Testing nine moments of four fermion modes

The c are fermion operators, and n = c†c. Does any state have these means?
  (a) ⟨n₃⟩ = 0.85, ⟨n₄⟩ = 0.9, ⟨n₁n₃⟩ = 0.15, ⟨n₁n₄⟩ = 0.2, ⟨n₃n₄⟩ = 0.65, ⟨n₃c†₂c₄⟩ = 0.35, ⟨n₄c†₁c₃⟩ = 0.2, ⟨c†₁c†₃c₄c₂⟩ = −0.25, ⟨c†₁c†₄c₃c₂⟩ = 0.3
  (b) ⟨n₃⟩ = 0.62, ⟨n₄⟩ = 0.68, ⟨n₁n₃⟩ = 0.18, ⟨n₁n₄⟩ = 0.08, ⟨n₃n₄⟩ = 0.42, ⟨n₃c†₂c₄⟩ = −0.32, ⟨n₄c†₁c₃⟩ = −0.06, ⟨c†₁c†₃c₄c₂⟩ = 0.28, ⟨c†₁c†₄c₃c₂⟩ = −0.26
  (c) ⟨n₃⟩ = 0.7, ⟨n₄⟩ = 0.7, ⟨n₁n₃⟩ = 0.2, ⟨n₁n₄⟩ = 0.05, ⟨n₃n₄⟩ = 0.45, ⟨n₃c†₂c₄⟩ = −0.15, ⟨n₄c†₁c₃⟩ = 0.15, ⟨c†₁c†₃c₄c₂⟩ = 0.2, ⟨c†₁c†₄c₃c₂⟩ = 0.05
  (d) ⟨n₃⟩ = 0.5, ⟨n₄⟩ = 0.55, ⟨n₁n₃⟩ = 0, ⟨n₁n₄⟩ = 0.45, ⟨n₃n₄⟩ = 0.05, ⟨n₃c†₂c₄⟩ = 0.15, ⟨n₄c†₁c₃⟩ = −0.15, ⟨c†₁c†₃c₄c₂⟩ = 0, ⟨c†₁c†₄c₃c₂⟩ = 0.45

(a) For A = x₁·c†₃c₄c₁ + x₂·n₃c₄ + x₃·c†₄c₃c₁ + x₄·n₄c₂ with real x, every state has ⟨A†A + AA†⟩ = xᵀMx ≥ 0 (the T2 condition). Here Mᵢⱼ is the real part of ⟨Oᵢ†Oⱼ + OⱼOᵢ†⟩, for the operators O in A. The given means are real, so the adjoint of each operator has the same mean:
  M₁₁ = ⟨n₃⟩ − ⟨n₁n₃⟩ + ⟨n₁n₄⟩ − ⟨n₃n₄⟩; M₁₂ = −⟨n₄c†₁c₃⟩; M₁₃ = 0; M₁₄ = −⟨c†₁c†₄c₃c₂⟩
  M₂₂ = ⟨n₃⟩; M₂₃ = 0; M₂₄ = −⟨n₃c†₂c₄⟩
  M₃₃ = ⟨n₄⟩ + ⟨n₁n₃⟩ − ⟨n₁n₄⟩ − ⟨n₃n₄⟩; M₃₄ = ⟨c†₁c†₃c₄c₂⟩
  M₄₄ = ⟨n₄⟩
With the given numbers, M = [[0.25, −0.2, 0, −0.3], [−0.2, 0.85, 0, −0.35], [0, 0, 0.2, −0.25], [−0.3, −0.35, −0.25, 0.9]]. No principal 2 × 2 minor is negative. Completing squares,
  20xᵀMx = (1/4)(4x₃ − 5x₄)² + (1/5)(5x₁ − 4x₂ − 6x₄)² + (1/345)(69x₂ − 59x₄)² − (1529/276)x₄².

The squared forms are independent, so a negative coefficient makes xᵀMx negative for some x, and no state has these means. For example, A = n₃c₄ + n₄c₂ + 2c†₃c₄c₁ + c†₄c₃c₁ demands 5⟨n₃⟩ + 2⟨n₄⟩ − 3⟨n₁n₃⟩ + 3⟨n₁n₄⟩ − 5⟨n₃n₄⟩ − 2⟨n₃c†₂c₄⟩ − 4⟨n₄c†₁c₃⟩ + 2⟨c†₁c†₃c₄c₂⟩ − 4⟨c†₁c†₄c₃c₂⟩ ≥ 0, but 5·0.85 + 2·0.9 − 3·0.15 + 3·0.2 − 5·0.65 − 2·0.35 − 4·0.2 + 2·(−0.25) − 4·0.3 = −0.25.

(b) With the given numbers, M = [[0.1, 0.06, 0, 0.26], [0.06, 0.62, 0, 0.32], [0, 0, 0.36, 0.28], [0.26, 0.32, 0.28, 0.68]]. Completing squares,
  50xᵀMx = (2/9)(9x₃ + 7x₄)² + (1/5)(5x₁ + 3x₂ + 13x₄)² + (1/730)(146x₂ + 41x₄)² − (17071/1314)x₄².

No state has these means: A = −n₄c₂ + 2c†₃c₄c₁ + c†₄c₃c₁ demands 4⟨n₃⟩ + 2⟨n₄⟩ − 3⟨n₁n₃⟩ + 3⟨n₁n₄⟩ − 5⟨n₃n₄⟩ − 2⟨c†₁c†₃c₄c₂⟩ + 4⟨c†₁c†₄c₃c₂⟩ ≥ 0, but 4·0.62 + 2·0.68 − 3·0.18 + 3·0.08 − 5·0.42 − 2·0.28 + 4·(−0.26) = −0.16.

(c) With the given numbers, M = [[0.1, −0.15, 0, −0.05], [−0.15, 0.7, 0, 0.15], [0, 0, 0.4, 0.2], [−0.05, 0.15, 0.2, 0.7]]. Completing squares,
  20xᵀMx = 2(2x₃ + x₄)² + (1/2)(2x₁ − 3x₂ − x₄)² + (1/38)(19x₂ + 3x₄)² + (214/19)x₄².

No square has a negative coefficient, which proves nothing by itself. But the means are those of |1100⟩ + 2|1010⟩ + |1001⟩ + |0110⟩ + 2|0101⟩ + 3|0011⟩ (created in the order of the modes), of squared norm 20.

(d) With the given numbers, M = [[0.9, 0.15, 0, −0.45], [0.15, 0.5, 0, −0.15], [0, 0, 0.05, 0], [−0.45, −0.15, 0, 0.55]]. Completing squares,
  20xᵀMx = x₃² + (1/2)(6x₁ + x₂ − 3x₄)² + (1/26)(−3x₂ + 13x₄)² + (119/13)x₂².

The means pass, and are those of 3|1001⟩ + 3|0110⟩ + |0101⟩ − |0011⟩, of squared norm 20.